Electrons at fillings 1/5, 4/11 and 3/5 of the n = 3 Landau level, in a square quantum well

Spin-polarized electrons on the infinite plane are confined to the n = 3 Landau level, with ν particles per flux quantum. Lengths are in magnetic lengths ℓ, and energies in e²/ℓ. The heights z and z′ are averaged over the lowest subband of a well of width 4, with density ∝ sin²(πz/4). The pair potential is v(r) = ⟨1/√(r² + (z − z′)²)⟩, with transform v̂(k) = (2π/k)⟨exp(−k|z − z′|)⟩. The level's form factor is F = 1 − (3/2)x + (3/8)x² − (1/48)x³, with x = k². We bound ε, the least interaction energy per particle less the uniform mean field, in this projected model.

Bounds are rounded outwards: lower ones and their terms down, and upper ones (the trial states' energies) up. Gaps and percentages come from the printed numbers.

The guiding centres Rⱼ have a structure factor s = ⟨|Σⱼ exp(ik·Rⱼ)|²⟩/N ≥ 0, averaged over angles and without the mean density's peak. Write x = k² and [f] = ∫s f exp(−x/2) dx. A particle has on average aₘ = 2ν − 2(−1)ᵐ + [Lₘ] ≥ 0 partners of relative angular momentum m, with Laguerre's Lₘ(x). The statistics make aₘ = 0 for even m. Pairs of holes can't be negative in number either, so aₘ ≥ 8 − 4/ν for odd m. With U = (1 − (3/2)x + (3/8)x² − (1/48)x³)² v̂/(4π), ε = ε₀ + [U]/2, where ε₀ = −½∫U exp(−x/2) dx = −0.21682, rounded down. Since s ≥ 0, any W ≤ U has [W] ≤ [U]. A certificate is a W whose moment the constraints bound from below. Interval arithmetic proves each inequality for all x > 0.

Those are the pair constraints. For three-fermion operators O, ⟨O†O + OO†⟩ ≥ 0 gives matrix conditions on the same unknowns. T2 is for a pair with odd m and a hole with angular momentum j about it, up to some m + j. Its diagonal is aₘ/4 + [ψ] ≥ 1, where ψ = 2(i!/(i + l)!) xˡ Lᵢ⁽ˡ⁾(x)² exp(−x/2), i = min(m, j) and l = |m − j|. T1 is for three particles, up to some total angular momentum, and starts with 3a₁ + a₃ ≥ 16 − 16/(3ν).

ν = 1/5.
W = 0.0191L₀ + 0.0063L₂ + 0.0034L₃ + 0.0085L₄ + 0.0073L₅ + 0.0111L₆ + 0.0039L₇ = 0.0596 − 0.1872x + 0.3889x²/2 − 0.4689x³/6 + 0.348x⁴/24 − 0.1558x⁵/120 + 0.0384x⁶/720 − 0.0039x⁷/5040 ≤ U

x | 0.5 | 0.8 | 2 | 4.1 | 7 | 9.9 | 15
U | 0.04971 | 0.00026 | 0.06501 | 0.00628 | 0.1456 | 0.2551 | 1.317
W | 0.00571 | −0.00020 | 0.03157 | 0.00603 | 0.1026 | 0.2516 | 0.6746

So [W] = 0.0608 − 0.1192ν + 0.0034a₃ + 0.0073a₅ + 0.0039a₇, and ε ≥ −0.21682 + 0.01848 = −0.19834.

ν = 4/11.
W = 0.0095L₀ + 0.0063L₂ + 0.0037L₄ + 0.0022L₅ + 0.0078L₆ + 0.0021L₇ = 0.0316 − 0.0999x + 0.2116x²/2 − 0.2663x³/6 + 0.2052x⁴/24 − 0.0931x⁵/120 + 0.0225x⁶/720 − 0.0021x⁷/5040 ≤ U

x | 0.5 | 0.8 | 2 | 4.8 | 7 | 11.1 | 15
U | 0.04971 | 0.00026 | 0.06501 | 0.00127 | 0.1456 | 0.1346 | 1.317
W | 0.00306 | −0.00008 | 0.01385 | 0.00086 | 0.1155 | 0.1207 | 1.005

So [W] = 0.046 − 0.0632ν + 0.0022a₅ + 0.0021a₇, and ε ≥ −0.21682 + 0.01150 = −0.20532.

ν = 3/5. Use T2 for m = 5 and j = 4, with ψ = (2/5)x(5 − 10x + 5x² − (5/6)x³ + (1/24)x⁴)² exp(−x/2). The optimum with pair constraints alone violates it, with a₅/4 + [ψ] = 0.813.
W = 0.00901L₀ + 0.00554L₂ + 0.00343L₄ + 0.00263L₅ + 0.00754L₆ + 0.00152L₇ + 0.0032ψ = 0.02967 − 0.09383x + 0.19744x²/2 − 0.24402x³/6 + 0.18288x⁴/24 − 0.07979x⁵/120 + 0.01818x⁶/720 − 0.00152x⁷/5040 + 0.0032ψ ≤ U

x | 0.5 | 0.8 | 2 | 4.6 | 7 | 10.4 | 15
U | 0.04971 | 0.00026 | 0.06501 | 4×10⁻⁶ | 0.1456 | 0.2148 | 1.317
W | 0.00346 | −0.00010 | 0.01469 | −0.00003 | 0.1120 | 0.2146 | 1.313

So [W] ≥ 0.01480 + 0.00183(a₅ − 4/3) + 0.00152(a₇ − 4/3) + 0.0032(a₅/4 + [ψ] − 1), and ε ≥ −0.21682 + 0.00740 = −0.20942.

Upper bounds come from Hartree–Fock states. Uniform occupation gives νε₀, and each density wave adds its direct energy less its exchange.

State | ν = 1/5 | ν = 4/11 | ν = 3/5
uniform occupation | −0.0433 | −0.0788 | −0.1300
stripes | −0.1665 (period 7.1) | −0.1849 (period 7.1) | −0.1972 (period 7.1)
triangular Wigner crystal | −0.1691 | −0.1749 | −0.1913 (of holes)
triangular crystal of 2-particle bubbles | −0.1806 | −0.1797 | −0.1918 (of holes)
triangular crystal of 3-particle bubbles | −0.1610 | −0.1889 | −0.1981 (of holes)
triangular crystal of 4-particle bubbles | −0.1261 | −0.1872 | −0.1988 (of holes)
triangular crystal of 5-particle bubbles | – | −0.1772 | −0.1949 (of holes)

Optimized lower bounds follow, first from the pair constraints up to a given m, and last with one group of them left out.

Constraints | ν = 1/5 | ν = 4/11 | ν = 3/5 | Time
s ≥ 0 alone | −0.2169 | −0.2169 | −0.2169 | –
m ≤ 1 | −0.2169 | −0.2169 | −0.2169 | 0.04 s
m ≤ 3 | −0.2169 | −0.2169 | −0.2169 | 0.05 s
m ≤ 5 | −0.2169 | −0.2169 | −0.2169 | 0.05 s
m ≤ 7 | −0.1981 | −0.2050 | −0.2097 | 0.1 s
m ≤ 11 | −0.1927 | −0.2044 | −0.2095 | 0.1 s
m ≤ 15 | −0.1926 | −0.2043 | −0.2094 | 0.2 s
m ≤ 19 | −0.1926 | −0.2043 | −0.2094 | 0.2 s
pairs and T1 to 15 | −0.1926 | −0.2041 | −0.2080 | 0.3 s
pairs and T2 to 4 | −0.1926 | −0.2043 | −0.2094 | 0.2 s
pairs and T2 to 10 | −0.1925 | −0.2006 | −0.2067 | 0.6 s
pairs and T1 to 15 and T2 to 16 | −0.1919 | −0.1996 | −0.2060 | 1.6 s
m ≤ 19 without the statistics' zeros | −0.1926 | −0.2045 | −0.2095 | –
m ≤ 19 without aₘ ≥ 0 | −0.2041 | −0.2067 | −0.2094 | –
m ≤ 19 without hole pairs | – | – | −0.2105 | –

With gaps relative to the best trial state's gain over uniform occupation:
At ν = 1/5, −0.1919 ≤ ε ≤ −0.1806 (8.2%); T1 and T2 close 5.8% of the gap that pairs leave.
At ν = 4/11, −0.1996 ≤ ε ≤ −0.1889 (9.7%); T1 and T2 close 31% of the gap that pairs leave.
At ν = 3/5, −0.2060 ≤ ε ≤ −0.1988 (10%); T1 and T2 close 32% of the gap that pairs leave.

The first amplitudes at the relaxations' optima are uncertified, and 0 means under 0.0005.

m | 1 | 3 | 5 | 7
pseudopotential Vₘ | 0.298 | 0.262 | 0.237 | 0.207
ν = 1/5: aₘ with pair constraints | 0.73 | 0 | 0 | 0
with T1 and T2 | 0.70 | 0 | 0 | 0
in the best trial state | 1.00 | 0.004 | 0.04 | 0.20
ν = 4/11: aₘ with pair constraints | 2.00 | 0.44 | 0 | 0
with T1 and T2 | 1.67 | 0.74 | 0.35 | 0.21
in the best trial state | 1.52 | 0.70 | 0.70 | 1.21
ν = 3/5: aₘ with pair constraints | 2.67 | 1.96 | 1.33 | 1.33
with T1 and T2 | 2.54 | 1.95 | 1.71 | 1.62
in the best trial state | 2.55 | 2.03 | 1.93 | 2.02